Bounds from concavity in the Hubbard model on the zigzag ladder at n = 1

Spin-½ electrons move on an infinite one-dimensional lattice. The bonds are of two types:
  α (first neighbours): j–(j+1), with t = 1
  β (second neighbours): j–(j+2), with t = 0.3
Each site has four bonds.

  H = −Σ_bonds t T_ij + Σ_sites U d_i,

with T_ij = Σ_σ (c†_iσ c_jσ + h.c.), n_i = n_i↑ + n_i↓ and d_i = n_i↑ n_i↓. Here U = 4. There is n = 1 electron per site, and e is the ground-state energy per site. Let x = 0.3 be the hopping on the β bonds. What do energy bounds at other values of x prove about w = ⟨∂H/∂x⟩ per site, in any ground state at x = 0.3?

Bounds on e and w are rounded outwards (lower ones down, upper ones up). Gaps come from the printed numbers.

Here w = −⟨T_ij on β bonds⟩, averaged over equivalent terms. The ground state at x = 0.3 is a trial state at any other x, so e(x) ≤ e(0.3) + (x − 0.3)w. A lower bound at a larger x therefore limits w from below, and one at a smaller x from above.

Lower bounds come from Anderson's argument. In a symmetry-averaged state equivalent terms have equal means, so one cell of H − μ Σ n_i has the same mean as any cluster operator h with the same total coefficient for each type of term. That mean is at least the lowest level of h over all particle numbers. The coefficients are optimized on the sites 0 1 2 3, and then on 0 1 2 3 4 5 6 7, there with T_ij and S_i·S_j allowed on further pairs (S_i the spin at i), in 9 s a point. Upper bounds are from matrix-product states of bond dimension up to 56. The gap between the two is given relative to the energy that the upper bound gains over uncorrelated sites, filled at random so as to minimize just the on-site terms. These have energy 0.

At x = 0.3, with sites numbered from 1 as listed, the coefficients on four sites, at μ = 2.46, round to
  h = −0.5(T_12 + T_34)/2 − 0.5 T_23 − 0.3(T_13 + T_24)/2 + 0.36(d_1 + d_4)/2 + 3.64(d_2 + d_3)/2 − 0.13(n_1 + n_4)/2 − 2.33(n_2 + n_3)/2.
With 0, 1, 2, … electrons the lowest levels are about 0.00, −1.76, −3.01, −3.101, −3.141, −2.95, −2.74, −2.08, −0.92. The proved minimum gives e ≥ −3.1410 + 2.46 = −0.6810.

At x = 0.6, the coefficients on four sites, at μ = 2.65, round to
  h = −0.6(T_12 + T_34)/2 − 0.4 T_23 − 0.6(T_13 + T_24)/2 + 0.74(d_1 + d_4)/2 + 3.26(d_2 + d_3)/2 − 0.6(n_1 + n_4)/2 − 2.05(n_2 + n_3)/2.
The levels are about 0.00, −1.68, −3.01, −3.27, −3.389, −3.387, −3.05, −2.31, −1.30. The proved minimum gives e ≥ −3.3887 + 2.65 = −0.7387. A separate certificate, not shown, has less rounded coefficients, and its own minimum over all particle numbers gives −0.7378.

The table's other lower bounds, including all those on 8 sites, come from separate certificates that are not shown. Unless stated otherwise, what follows uses the better lower bound in each row.
x | lower bound, 4 sites | lower bound, 8 sites | upper bound | gap
0 | −0.6802 | −0.5916 | – | –
0.075 | −0.6802 | −0.5917 | – | –
0.15 | −0.6804 | −0.5920 | −0.5741 | 3.1%
0.225 | −0.6806 | −0.5926 | – | –
0.3 | −0.6810 | −0.5936 | −0.5756 | 3.1%
0.45 | −0.6826 | −0.5967 | – | –
0.6 | −0.7378 | −0.6048 | −0.5834 | 3.7%
0.9 | −1.1599 | −0.8094 | – | –
1.2 | −1.6497 | −1.0843 | – | –

The chords from x = 0.3 are:
  to 0: w ≤ (−0.5756 + 0.5916)/0.3 ≤ 0.054
  to 0.075: w ≤ (−0.5756 + 0.5917)/0.225 ≤ 0.072
  to 0.15: w ≤ (−0.5756 + 0.5920)/0.15 ≤ 0.110
  to 0.225: w ≤ (−0.5756 + 0.5926)/0.075 ≤ 0.227
  to 0.45: w ≥ (−0.5967 + 0.5756)/0.15 ≥ −0.141
  to 0.6: w ≥ (−0.6048 + 0.5756)/0.3 ≥ −0.098
  to 0.9: w ≥ (−0.8094 + 0.5756)/0.6 ≥ −0.390
  to 1.2: w ≥ (−1.0843 + 0.5756)/0.9 ≥ −0.566
So −0.098 ≤ w ≤ 0.054, from x = 0.6 and 0. The trial state has −0.014 (uncertified). With four sites the range is −0.541 to 0.349. The short chord to 0.45 is not the best, and over so small a step the gap 0.018 amounts to 0.12 in w.

At x = 0.15 the best chords go to 0.6 and 0: w ≥ (−0.6048 + 0.5741)/0.45 ≥ −0.069 and w ≤ (−0.5741 + 0.5916)/0.15 ≤ 0.117, against −0.006 in the trial state.
At x = 0.6 the best chords go to 0.9 and 0: w ≥ (−0.8094 + 0.5834)/0.3 ≥ −0.754 and w ≤ (−0.5834 + 0.5916)/0.6 ≤ 0.014, against −0.048 in the trial state.
These two ranges overlap, so they do not prove that w changes at all. Concavity also fills in the table: e(0.375) is at least the average of −0.5936 and −0.5967, so at least −0.5952, and at most −0.5756 + 0.075 × (0.054) ≤ −0.5715.